Bounds on the lowest ²Σu⁺ and ⁴Σu⁺ levels of three electrons on charges 1, 3/2 and 1 (line, R = 2.5 bohr)

Three electrons move in the continuum around fixed point charges: X(1), X(2) and X(3) lie on a line in that order, with spacing R, where R = 2.5. In atomic units Ĥ = h₁ + h₂ + h₃ + 1/r₁₂ + 1/r₁₃ + 1/r₂₃, with h = −∇²/2 − 1/r_X(1) − (3/2)/r_X(2) − 1/r_X(3). Energies omit the Coulomb energy among the centres, 2·(3/2)/2.5 + 1/5 = 1.4. The point group is D∞h, of whose rotations about the z axis only multiples of 45° are used to sort the states. In each of the sectors ²Σu⁺ (transforming like z) and ⁴Σu⁺, the levels are E₀ ≤ E₁ ≤ …, with each multiplet counted once. Enclose E₀.

Bounds are rounded outwards (lower ones and ρ down, upper ones up). Percentage gaps come from the printed numbers.

The simplest bound unites the centres. With the hydrogen-like g_A = −∇²/2 − 3.5/r_A, h = (2/7)g_X(1) + (3/7)g_X(2) + (2/7)g_X(3), so dropping the repulsion and filling each g's shells gives at least −13.78125 for doublets (1s² 2s) and −9.1875 for quartets (1s 2s 2p). The states of h below −0.28 are counted by the eigenvalues above 1 of its Birman–Schwinger kernel. Expanding that in 1518 Sturmians, with a bound on the rest, shows that eigenvalue number 32 is at most 0.971, so there are only 31: 6×σg + 5×σu + 4×πu + 2×πg + 2×δg + δu + φu. Gaussian orbitals |i⟩ approximate those, and 2×πu + 2×σg + πg + 2×σu + δg more allow for correlation. Bounds on their residuals prove h ≥ Σ eᵢ|i⟩⟨i| − 0.28(1 − P), where P projects on all 43. These are the main ones used below, with their radius about the centre of charge, their mean inverse distance from each kind of centre (which shows where they sit) and their e:

orbital | √⟨r²⟩ | ⟨1/r_X(1)⟩ | ⟨1/r_X(2)⟩ | e
1σg | 1.19 | 0.41 | 1.47 | −1.9344
1σu | 2.57 | 0.65 | 0.46 | −1.3022
2σg | 2.81 | 0.66 | 0.55 | −1.1577
1πu | 2.62 | 0.33 | 0.49 | −0.8992
3σg | 3.5 | 0.32 | 0.40 | −0.7101
1πg | 3.7 | 0.32 | 0.32 | −0.6340
2σu | 4.4 | 0.33 | 0.36 | −0.5979
1δg | 4.2 | 0.24 | 0.29 | −0.5325
4σg | 5.4 | 0.26 | 0.29 | −0.5137
3σu | 4.5 | 0.34 | 0.29 | −0.4872

Without repulsion a configuration has its bare energy, the sum of its e. Bazley's projection restores part of the repulsion: by Cauchy–Schwarz, 1/r₁₂ is at least the operator that is (Q r₁₂ Q)⁻¹ on a set Q of orbital pairs and 0 elsewhere. One use of it is to split Ĥ into pairs, as half the sum of hᵢ + hⱼ + 2/rᵢⱼ. Each term is then above −2.521 (³Σu⁺) as a triplet and −2.630 (¹Σg⁺) as a singlet. That gives (3/4)(−2.521 − 2.630) ≥ −3.864 for doublets, which have on average 3/2 pairs of each kind, and (3/2)(−2.521) ≥ −3.782 for quartets, whose three pairs are all triplets. With the three projected repulsions kept together, a state with an electron outside P is only known to lie above the other two electrons' bound plus that electron's −0.28. That is a ceiling on the bounds, at −3.145 − 0.28 = −3.425 for doublets and −2.860 − 0.28 = −3.140 for quartets. With all pairs in Q, the sectors with the lowest bounds are:

sector | lowest configuration | bare | configurations | E₀ ≥
²Σu⁺ | (1σg)² 1σu | −1.9344 − 1.9344 − 1.3022 = −5.1710 | 1472 | −3.722
²Σg⁺ | (1σg)² 2σg | −1.9344 − 1.9344 − 1.1577 = −5.0265 | 1518 | −3.585
²Πu | (1σg)² 1πu | −1.9344 − 1.9344 − 0.8992 = −4.7680 | 2239 | ceiling
²Πg | (1σg)² 1πg | −1.9344 − 1.9344 − 0.6340 = −4.5028 | 2143 | ceiling
²Δg | (1σg)² 1δg | −1.9344 − 1.9344 − 0.5325 = −4.4013 | 1688 | ceiling
⁴Σu⁺ | 1σg 1σu 2σg | −1.9344 − 1.3022 − 1.1577 = −4.3943 | 633 | −3.424
⁴Πg | 1σg 1σu 1πu | −1.9344 − 1.3022 − 0.8992 = −4.1358 | 1034 | ceiling
⁴Πu | 1σg 2σg 1πu | −1.9344 − 1.1577 − 0.8992 = −3.9913 | 1036 | ceiling
⁴Σg⁺ | 1σg 1σu 2σu | −1.9344 − 1.3022 − 0.5979 = −3.8345 | 632 | ceiling
⁴Δu | 1σg 1σu 1δg | −1.9344 − 1.3022 − 0.5325 = −3.7691 | 752 | ceiling

The next bare energies in ²Σu⁺ are (1σg)² 2σu at −4.4667, 1σg 1σu 2σg at −4.3943 and (1σg)² 3σu at −4.3560. The next bare energies in ⁴Σu⁺ are 1σg 1σu 3σg at −3.9467, 1σg 1σu 4σg at −3.7503 and 1σg 2σg 2σu at −3.6900. With Q limited to pairs of the lowest orbitals (44 s in all), the ceiling and the first two levels' bounds are:

orbitals | ²Σu⁺ ceiling | E₀ ≥ | E₁ ≥ | ⁴Σu⁺ ceiling | E₀ ≥ | E₁ ≥
2 | −3.479 | −4.044 | −3.989 | −3.373 | −4.044 | −3.691
3 | −3.470 | −3.788 | −3.781 | −3.159 | −3.589 | −3.468
5 | −3.467 | −3.785 | −3.777 | −3.159 | −3.589 | −3.466
8 | −3.461 | −3.779 | −3.771 | −3.158 | −3.465 | −3.392
12 | −3.457 | −3.764 | −3.665 | −3.150 | −3.451 | −3.257
18 | −3.454 | −3.760 | −3.516 | −3.149 | −3.448 | −3.174
31 | −3.452 | −3.756 | ceiling | −3.147 | −3.444 | ceiling
37 | −3.443 | −3.739 | ceiling | −3.142 | −3.432 | ceiling
43 | −3.425 | −3.722 | ceiling | −3.140 | −3.424 | ceiling

For a normalized ψ of K symmetrized correlated Gaussians, λ = ⟨Ĥ⟩ is an upper bound and r = (Ĥ − λ)ψ is the residual. If λ < ρ ≤ E₁, then (Ĥ − E₀)(Ĥ − ρ) ≥ 0, which gives Temple's E₀ ≥ λ − ‖r‖²/(ρ − λ). Even with half its kinetic energy, h is certified to stay above −3.3. So with T the electrons' kinetic energy and any s > 0, Ĥ + c ≥ (T + s)/2 for c = 9.9 + s/2. Dividing the product by Ĥ + c discounts the residual's short wavelengths, and gives the weighted bound E₀ ≥ λ − μ(ρ + c)/(ρ − λ) for a certified μ ≥ 2⟨r|(T + s)⁻¹|r⟩. Both norms are rounded up far enough to cover the rounding of λ.

²Σu⁺ has ρ = −3.425, s = 2 and c = 10.9:

K | λ | ‖r‖² | μ | Temple's bound | weighted bound | seconds
2 | −3.519 | 2.24 | 0.212 | −27.4 | −20.378 | 0.1
4 | −3.616 | 1.97 | 0.115 | −14.0 | −8.117 | 0.3
8 | −3.654 | 1.52 | 0.0556 | −10.30 | −5.469 | 0.7
16 | −3.677 | 1.08 | 0.0250 | −7.97 | −4.419 | 1.8
32 | −3.687 | 0.624 | 0.00881 | −6.07 | −3.939 | 5.3
64 | −3.6901 | 0.394 | 0.00239 | −5.18 | −3.7575 | 18
128 | −3.6910 | 0.182 | 0.000500 | −4.376 | −3.7051 | 73

In the last row ρ − λ = 0.2660, so the weighted bound subtracts 0.000500·7.475/0.2660 ≤ 0.0141.

⁴Σu⁺ has ρ = −3.14, s = 2 and c = 10.9:

K | λ | ‖r‖² | μ | Temple's bound | weighted bound | seconds
4 | −3.371 | 1.71 | 0.0651 | −10.78 | −5.558 | 0.3
8 | −3.399 | 1.13 | 0.0258 | −7.77 | −4.173 | 0.6
16 | −3.409 | 0.716 | 0.00834 | −6.08 | −3.650 | 1.5
32 | −3.4133 | 0.395 | 0.00247 | −4.86 | −3.4835 | 5.4
64 | −3.4143 | 0.253 | 0.000577 | −4.337 | −3.4307 | 20
128 | −3.41460 | 0.113 | 0.000123 | −3.827 | −3.41808 | 71
256 | −3.414646 | 0.0601 | 2.20×10⁻⁵ | −3.634 | −3.415268 | 300

In the last row ρ − λ = 0.274646, so the weighted bound subtracts 2.20×10⁻⁵·7.76/0.274646 ≤ 0.000622.

Here are the lower bounds together. In brackets is each one's gap to the best upper bound, relative to the ionization energy (the ion's ground energy, from a separate trial function, less this level's upper bound: −3.114 + 3.691 = 0.577 for ²Σu⁺) and the mean electron repulsion (0.922 for ⁴Σu⁺).

method | ²Σu⁺ | ⁴Σu⁺
united centres | −13.782 (1749%) | −9.188 (626%)
bare | −5.1710 (256%) | −4.3943 (106%)
pairs | −3.864 (30%) | −3.782 (40%)
Bazley, 43 orbitals | −3.722 (5.4%) | −3.424 (1.0%)
Temple | −4.376 (119%) | −3.634 (24%)
weighted | −3.7051 (2.4%) | −3.415268 (0.067%)
E₀ ∈ | [−3.7051, −3.6910] | [−3.415268, −3.414646]

⁴Σu⁺ − ²Σu⁺ is in [0.275732, 0.290454], and the first row whose bound on ⁴Σu⁺ proves that order is "Bazley, 43 orbitals". Adding 1.4 for the centres puts ²Σu⁺ below −2.291, at least 0.166 below separated centres with one 1s electron on a charge 3/2, one 1s electron on a charge 1 and one 1s electron on another charge 1 (−9/8 − 1/2 − 1/2 = −2.125), which is not the only way to break up. Adding 1.4 for the centres puts ⁴Σu⁺ above −2.016, at least 0.109 above separated centres with one 1s electron on a charge 3/2, one 1s electron on a charge 1 and one 1s electron on another charge 1. The lowest doublet is ²Σu⁺, as the same methods give ²Σg⁺ ≥ −3.585 and at least −3.425 in every other sector. The lowest quartet is ⁴Σu⁺, as the same methods give at least −3.140 in every other sector. The last trial functions have these means, which are not bounds (Σ runs over the electrons or their pairs, and equivalent centres are averaged):

state | kinetic energy | r₁₂ | Σ1/rᵢⱼ | Σ1/r_X(1) | Σ1/r_X(2)
²Σu⁺ | 2.039 | 3.19 | 1.210 | 1.542 | 2.570
⁴Σu⁺ | 2.474 | 3.88 | 0.922 | 1.661 | 2.326